Weighted Anderson clusters for the spin-½ Heisenberg ladder with second-neighbour leg bonds

Each cell n ∈ ℤ has spins aₙ and bₙ of length ½ (ħ = 1), and

H = Σₙ [aₙ·aₙ₊₁ + bₙ·bₙ₊₁ + 0.5 aₙ·bₙ + 2 (aₙ·aₙ₊₂ + bₙ·bₙ₊₂)].

Bound the ground-state energy per cell, e, by sharing each coupling among its copies in a finite cluster, equally and then optimally.

Gaps come from the printed, rounded bounds.

If the translates of K add up to H, then e is at least K's lowest level. All bounds are verified and rounded outwards. On the consecutive sites a₁, b₁, a₂, b₂, a₃, b₃ (written a₁…b₃), equal shares give

K = (1/2) (a₁·a₂ + a₂·a₃ + b₁·b₂ + b₂·b₃) + (1/6) (a₁·b₁ + a₂·b₂ + a₃·b₃) + 2 (a₁·a₃ + b₁·b₃).

The sectors of K begin at −3.131 for total spin 0 (5 multiplets), −2.964 for 1 (9), −19/24 ≈ −0.792 for 2 (5) and 1.625 for 3 (1). So e ≥ −3.131.

The lowest multiplet has ⟨a₁·b₁⟩ = −0.03, ⟨a₂·b₂⟩ = −0.75 and ⟨a₃·b₃⟩ = −0.03. To first order, moving part of a positive coupling to a copy with a higher mean raises the level. Optimizing and rounding gives

K = 0.5 a₁·a₂ + 0.5 a₂·a₃ + 0.5 b₁·b₂ + 0.5 b₂·b₃ + 0.25 a₁·b₁ + 0.25 a₃·b₃ + 2 a₁·a₃ + 2 b₁·b₃.

The sectors of K begin at −3.0130 for total spin 0, −3.0126 for 1, −0.875 for 2 and 1.625 for 3. The lowest is a root of 512λ³ + 960λ² − 1864λ − 327. So e ≥ −3.013.

Matrix-product states of bond dimension χ give e ≤ −1.303 (χ = 2), −1.501 (χ = 4), −1.714 (χ = 8), −1.798 (χ = 16), −1.821 (χ = 32) and −1.830 (χ = 48). For 10 of the 18 clusters tried, picked by their results, the table has the lower bound with equal shares, that level's total spin, and the bound with optimized shares. A gap is the distance to −1.830 as a fraction of |e| ≈ 1.830.

cluster | spins | states | equal shares | total spin | gap | optimized | gap | time
a₁…b₃ | 6 | 64 | −3.131 | 0 | 71% | −3.013 | 65% | 0.02 s
a₁…a₄ | 7 | 128 | −3.027 | ½ | 65% | −3.013 | 65% | 0.07 s
b₁…a₅ | 8 | 256 | −3.042 | 0 | 66% | −3.013 | 65% | 0.1 s
a₁…a₅ | 9 | 512 | −2.710 | ½ | 48% | −2.529 | 38% | 0.2 s
a₁…b₅ | 10 | 1024 | −2.447 | 0 | 34% | −2.066 | 13% | 0.4 s
a₁…a₆ | 11 | 2048 | −2.315 | ½ | 27% | −2.063 | 13% | 0.6 s
a₁…b₆ | 12 | 4096 | −2.241 | 0 | 22% | −2.058 | 12% | 1 s
a₁…a₇ | 13 | 8192 | −2.187 | ½ | 20% | −2.049 | 12% | 3 s
a₁…b₇ | 14 | 16384 | −2.184 | 0 | 19% | −2.040 | 11% | 20 s
b₁…a₈ | 14 | 16384 | −2.147 | 0 | 17% | −2.044 | 12% | 8 s

So −2.040 ≤ e ≤ −1.830. The lower bound comes from the row a₁…b₇, by a separate certificate that is not printed. Optimized, a₁…b₅ already beats the −2.147 of 14 spins with equal shares. On a₁…a₆ optimizing gains 0.252. With the rest kept equal, reweighting aₙ·aₙ₊₁ and bₙ·bₙ₊₁ alone recovers 19% of the unrounded gain; aₙ·bₙ alone, 5%; aₙ·aₙ₊₂ and bₙ·bₙ₊₂ alone, 51% (separate gains need not add up).

On a₁…b₇, the rounded shares below, listed from left to right, prove e ≥ −2.051. This cluster's −2.040 in the table above uses the shares before rounding. At the optimum, some state of the lowest level gives all copies of a term one mean. The means are uncertified.

term | copies' means at equal shares | new shares | common mean at the optimum | trial state
aₙ·aₙ₊₁ | −0.06, 0.04, −0.05, −0.05, 0.04, −0.06 | 0.12, 0.22, 0.16, 0.16, 0.22, 0.12 | −0.018 | −0.028
bₙ·bₙ₊₁ | −0.06, 0.04, −0.05, −0.05, 0.04, −0.06 | 0.12, 0.22, 0.16, 0.16, 0.22, 0.12 | −0.018 | −0.028
aₙ·bₙ | −0.11, −0.37, −0.09, −0.13, −0.09, −0.37, −0.11 | −0.01, −0.01, 0.26, 0.01, 0.27, −0.01, −0.01 | −0.105 | −0.178
aₙ·aₙ₊₂ | −0.67, −0.49, −0.25, −0.49, −0.67 | 0.49, 0.02, 0.98, 0.01, 0.5 | −0.488 | −0.422
bₙ·bₙ₊₂ | −0.67, −0.49, −0.25, −0.49, −0.67 | 0.49, 0.02, 0.98, 0.01, 0.5 | −0.488 | −0.422

Periodic rings have the uncertified energies per cell −1.5287 for 6 cells (above [−2.040, −1.830]), −1.8611 for 7 (inside) and −2.0360 for 8 (inside).

With coupling J on aₙ·aₙ₊₂ and bₙ·bₙ₊₂, the cluster a₁…b₃ has these rounded best shares. The upper bounds use χ ≤ 16.

J | equal-share bound | shares of aₙ·aₙ₊₁ | bₙ·bₙ₊₁ | aₙ·bₙ | e ≥ | e ≤
0.5 | −0.977 | 0.5, 0.5 | 0.5, 0.5 | 1/6, 1/6, 1/6 | −0.977 | −0.838
1 | −1.639 | 0.5, 0.5 | 0.5, 0.5 | 0.25, 0, 0.25 | −1.533 | −1.011
3 | −4.629 | 0.5, 0.5 | 0.5, 0.5 | 0.25, 0, 0.25 | −4.509 | −2.638
4 | −6.128 | 0.5, 0.5 | 0.5, 0.5 | 0.25, 0, 0.25 | −6.007 | −3.486